A sum of squares for a multi-spin Ising model in a transverse field on an open chain of seven sites

Each site has a spin ½ with Pauli matrices X, Y, Z, and a string is a product of these. Enclose the lowest eigenvalue E₀ of
  (a) H = 2Z₁Z₂Z₃ + 2Z₅Z₆Z₇ + Z₃Z₄Z₅ + 2Z₂Z₃Z₄ + 2Z₄Z₅Z₆ − 5X₁ − 2X₂ − 2X₃ − 2X₄ − 2X₅ − 2X₆ − 5X₇
  (b) H = 2Z₁Z₂Z₃ + 2Z₅Z₆Z₇ + 2Z₃Z₄Z₅ + 2Z₂Z₃Z₄ + 2Z₄Z₅Z₆ − 4X₁ − 5X₂ − 4X₃ − 2X₄ − 4X₅ − 5X₆ − 4X₇

Bounds are rounded outwards (lower ones down, upper ones up). Unless stated otherwise, percentages come from the rounded numbers as printed.

(a) Giving each term its own lowest eigenvalue, E₀ ≥ −29. The aim is to write the energy as a constant plus squares A†A, whose means cannot be negative. H is unchanged by the site permutation (1 7)(2 6)(3 5). Average the ground state over the group that this generates, and write ≃ between operators that then have equal means. Then H ≃ 4Z₁Z₂Z₃ + Z₃Z₄Z₅ + 4Z₂Z₃Z₄ − 10X₁ − 4X₂ − 4X₃ − 2X₄. In A†A, two strings with real coefficients leave a cross term only if they commute, and a relative factor i reverses that. Take
  A₁ = Z₃Z₄Z₅ − 2X₄ − 3X₅ + 5X₆
    A₁² = 39 + 10Z₃Z₄Z₅X₆ + 12X₄X₅ − 20X₄X₆ − 30X₅X₆ ≃ 39 + 10X₂Z₃Z₄Z₅ + 12X₃X₄ − 20X₂X₄ − 30X₂X₃
  A₂ = 12 + Z₃Z₄Z₅ + 4Z₂Z₃Z₄ − 4X₂ − 4X₃ − 2X₄
    A₂² = 197 + 24Z₃Z₄Z₅ + 96Z₂Z₃Z₄ − 96X₂ − 96X₃ − 48X₄ + 8Z₂Z₅ − 8X₂Z₃Z₄Z₅ + 32X₂X₃ + 16X₂X₄ + 16X₃X₄
  A₃ = 5 + 2Z₅Z₆Z₇ − 5X₇
    A₃² = 54 + 20Z₅Z₆Z₇ − 50X₇ ≃ 54 + 20Z₁Z₂Z₃ − 50X₁
Let W = 4A₁² + 5A₂² + 24A₃², and compare it with the energy term by term:
operator | coefficient in W | in 120H
Z₁Z₂Z₃ | 24·20 = 480 | 480
Z₃Z₄Z₅ | 5·24 = 120 | 120
Z₂Z₃Z₄ | 5·96 = 480 | 480
X₁ | 24·(−50) = −1200 | −1200
X₂ | 5·(−96) = −480 | −480
X₃ | 5·(−96) = −480 | −480
X₄ | 5·(−48) = −240 | −240
X₂Z₃Z₄Z₅ | 4·10 + 5·(−8) = 0 | 0
X₃X₄ | 4·12 + 5·16 = 128 | 0
X₂X₄ | 4·(−20) + 5·16 = 0 | 0
X₂X₃ | 4·(−30) + 5·32 = 40 | 0
Z₂Z₅ | 5·8 = 40 | 0
1 | 4·39 + 5·197 + 24·54 = 2437 | 0
So 120H ≃ W − 2437 − 128X₃X₄ − 40X₂X₃ − 40Z₂Z₅. As ⟨W⟩ ≥ 0 and no string's mean exceeds 1 in size, E₀ ≥ (−2437 − 128 − 40 − 40)/120 = −529/24 ≥ −22.0417.

For an upper bound, start from the state with X₁ = X₂ = X₃ = X₄ = X₅ = X₆ = X₇ = 1. With c = cos θ and s = sin θ, U = exp(iθG/2) has U†PU = cP + i·sPG if P anticommutes with G. Apply U in turn for
  G = Z₄Z₅Y₆, c₁ = 24/25, s₁ = −7/25
  G = Y₂Z₃Z₄, c₂ = 24/25, s₂ = −7/25
  G = Y₁Z₂Z₃, c₃ = 24/25, s₃ = −7/25
  G = Z₅Z₆Y₇, c₄ = 24/25, s₄ = −7/25
Only products of the fixed strings have nonzero means in the starting state, so ⟨Z₁Z₂Z₃⟩ = s₃ = −7/25, ⟨Z₅Z₆Z₇⟩ = s₄ = −7/25, ⟨Z₃Z₄Z₅⟩ = 0, ⟨Z₂Z₃Z₄⟩ = s₂ = −7/25, ⟨Z₄Z₅Z₆⟩ = s₁ = −7/25, ⟨X₁⟩ = c₃ = 24/25, ⟨X₂⟩ = ⟨X₃⟩ = c₂c₃ = 576/625, ⟨X₄⟩ = c₁c₂ = 576/625, ⟨X₅⟩ = ⟨X₆⟩ = c₁c₄ = 576/625, ⟨X₇⟩ = c₄ = 24/25. This gives ⟨H⟩ = 2·(−7/25) + 2·(−7/25) + 2·(−7/25) + 2·(−7/25) − 5·(24/25) − 2·(576/625) − 2·(576/625) − 2·(576/625) − 2·(576/625) − 2·(576/625) − 5·(24/25) = −21.056.

Hence −22.0417 ≤ E₀ ≤ −21.056, a gap of 4.7% of the trial energy's depth below the spectrum's mean (at 0). Numerically (uncertified) E₀ ≈ −21.2240, so the lower bound has 83% of the slack. Of the unrounded lower bound's slack in the ground state, in shares rounded to add up, the squares in turn hold 5%, 28%, 19%, and the leftover terms 48%.

(b) Term by term, E₀ ≥ −38. Average as before. Then H ≃ 4Z₁Z₂Z₃ + 2Z₃Z₄Z₅ + 4Z₂Z₃Z₄ − 8X₁ − 10X₂ − 8X₃ − 2X₄. Take
  A₁ = 7 + 2Z₁Z₂Z₃ + 3Z₂Z₃Z₄ − 7X₂
    A₁² = 111 + 28Z₁Z₂Z₃ + 42Z₂Z₃Z₄ − 98X₂ + 12Z₁Z₄
  A₂ = Z₅Z₆Z₇ − iZ₅Z₆Y₇
    A₂†A₂ = 2 − 2X₇ ≃ 2 − 2X₁
  A₃ = 5 + Z₃Z₄Z₅ − 4X₃ − X₄
    A₃² = 43 + 10Z₃Z₄Z₅ − 40X₃ − 10X₄ + 8X₃X₄
  A₄ = 6 + Z₁Z₂Z₃ − 6X₁ − Z₁Z₄
    A₄² = 74 + 12Z₁Z₂Z₃ − 72X₁ − 12Z₁Z₄ − 2Z₂Z₃Z₄
Let W = A₁² + 4A₂†A₂ + 2A₃² + A₄²:
operator | in W | in 10H
Z₁Z₂Z₃ | 28 + 12 = 40 | 40
Z₃Z₄Z₅ | 2·10 = 20 | 20
Z₂Z₃Z₄ | 42 − 2 = 40 | 40
X₁ | 4·(−2) − 72 = −80 | −80
X₂ | −98 | −100
X₃ | 2·(−40) = −80 | −80
X₄ | 2·(−10) = −20 | −20
Z₁Z₄ | 12 − 12 = 0 | 0
X₃X₄ | 2·8 = 16 | 0
1 | 111 + 4·2 + 2·43 + 74 = 279 | 0
So 10H ≃ W − 279 − 2X₂ − 16X₃X₄. Thus E₀ ≥ (−279 − 2 − 16)/10 = −297/10 = −29.7.

For an upper bound, take these blocks side by side (unnormalized, with Z = 1 on ↑):
  5|↑↑↑⟩ + 6|↑↑↓⟩ + 6|↑↓↑⟩ + 5|↑↓↓⟩ + 6|↓↑↑⟩ + 5|↓↑↓⟩ + 5|↓↓↑⟩ + 6|↓↓↓⟩ on sites 1, 2 and 3, with ⟨X₁⟩ = ⟨X₂⟩ = ⟨X₃⟩ = 60/61, ⟨Z₃⟩ = ⟨Z₂Z₃⟩ = 0, ⟨Z₁Z₂Z₃⟩ = −11/61
  4|↑↑↑⟩ + 5|↑↑↓⟩ + 5|↑↓↑⟩ + 4|↑↓↓⟩ + 5|↓↑↑⟩ + 4|↓↑↓⟩ + 4|↓↓↑⟩ + 5|↓↓↓⟩ on sites 4, 5 and 6, with ⟨X₄⟩ = ⟨X₅⟩ = ⟨X₆⟩ = 40/41, ⟨Z₄⟩ = ⟨Z₄Z₅⟩ = ⟨Z₅Z₆⟩ = 0, ⟨Z₄Z₅Z₆⟩ = −9/41
  |↑⟩ + |↓⟩ on site 7, with ⟨X₇⟩ = 1, ⟨Z₇⟩ = 0
A term's mean is the product of its parts' means in the blocks. This gives ⟨H⟩ = 2·(−11/61) + 2·(−9/41) − 4·(60/61) − 5·(60/61) − 4·(60/61) − 2·(40/41) − 4·(40/41) − 5·(40/41) − 4 ≤ −28.3182.

Hence −29.7 ≤ E₀ ≤ −28.3182, a gap of 4.9% of the trial energy's depth below the spectrum's mean (at 0). Numerically E₀ ≈ −28.8917, so the lower bound has 58% of the slack. The squares hold 53%, 1%, 31%, 8%, and the leftover terms 7%.